Torsional levels of 2-naphthol

Let φ be the C(on the substituted side)–C–O–H dihedral angle of 2-naphthol (SMILES Oc1ccc2ccccc2c1). In cm⁻¹, on 2π-periodic functions,

H = −F d²/dφ² + V, F = 20.8, V = 714 − 72 cos φ − 630 cos 2φ − 42 cos 3φ + 30 cos 4φ.

V was fitted to MP2/def2-TZVP energies along a relaxed scan (rms error 0.9 cm⁻¹), and F to the inverse reduced moment of inertia; the rounded numbers define H. Let E₀ < E₁ < … be the levels whose states are even in φ. Bound the ground level E₀ and the spacings above it, and find what they prove about the shape of 2-naphthol. All claims are about this model, not about experiment.

Bounds, including derived ones, the tabulated min U and any figure marked "at least", are rounded outwards (lower ones down, upper ones up). Percentages come from the printed numbers.

Between 0° and 180°, V peaks at 89° (1374.5). The well at 0° has V = 0.00 and V″ = 2490.0, so its harmonic quantum is √(2·20.8·2490.0) = 321.84 and its harmonic ground level 160.92. The well at 180° has V = 228.00 and V″ = 1590.0, so its harmonic quantum is √(2·20.8·1590.0) = 257.18 and its harmonic ground level 356.59.

For any S(φ), Barta's inequality with exp S gives E₀ ≥ min U, where U = V − 20.8(S″ + S′²). A cosine series S makes U a polynomial in cos φ, whose minimum is checked by Sturm's theorem.

S = 5.5 cos φ gives U ≈ 399.4 + 42.4 cos φ − 315.4 cos 2φ − 42.0 cos 3φ + 30.0 cos 4φ, with the minima 114.4 at 0° and 113.6 at 180°.

S = 5.52 cos φ + 0.49 cos 2φ gives a U with the minima 153.79 at 14° and 153.95 at 180°.

S = 6.5725 cos φ + 0.521 cos 2φ − 0.121304 cos 3φ gives a U with the minima 157.3471 at 0°, 157.3473 at 25° and 157.3473 at 180°.

cosines in S | best min U found | distance to the upper bound 157.431928, relative to the zero-point energy 157 | time
1 | 113.6 | 28% | 70 ms
2 | 153.7 | 2.4% | 100 ms
3 | 157.347 | 0.054% | 200 ms
4 | 157.4254 | 0.0042% | 300 ms
6 | 157.431877 | 3.2×10⁻⁵% | 400 ms

Excited levels need another argument. Keep cos mφ for m ≤ M. Within the omitted waves H ≥ 20.8m², and only the first 4 of them couple back, so a finite matrix bounds every level from below. That floor passes E₁ only from m ≈ √(356.4/20.8) = 4.1. The upper ends are Ritz values, and the results after this table use M = 16.

M | E₀ | E₁ | time
4 | [126, 174] | [324, 365] | 6 ms
8 | [157.418, 157.463] | [356.4101, 356.4131] | 8 ms
12 | [157.431927, 157.431930] | [356.411244, 356.411245] | 8 ms
16 | [157.431927, 157.431928] | [356.411244, 356.411245] | 10 ms

In this table Barta's bound with 4 cosines is passed at M = 12. The lowest harmonic level, 160.92, is too high by at least 3.4.

With E₁ in [356.411244, 356.411245], the spacing E₁ − E₀ is 198.97 to 198.98. The same truncation works in the other sector, where the bounds are subtracted before rounding. Among sin mφ, the lowest level is 306.77 to 306.78 above E₀. E₀ is about 1217.1 below the lowest peak, at 89°.

Which levels belong to the well at 180°? A Ritz vector's residual, over the certified distance to the neighbouring levels, bounds the error in any probability (Davis–Kahan), here by 3×10⁻⁷. The weights from 89° to 180°, with its symmetric images, are:

level | energy | weight
E₀ | [157.431927, 157.431928] | ≤ 0.001
E₁ | [356.411244, 356.411245] | ≥ 0.999

So E₁ is the first of these levels to lie mostly in that range, and it is below the well's rim, 1374.5. That conformer of 2-naphthol is 198.97 to 198.98 cm⁻¹ above the ground level. Against the well at 0°, the minima alone would say 228.00, and the harmonic levels 195.67.

Gaps and ratios use the printed bounds unless stated. Intermediate decimals and uncertified values are each rounded from full precision.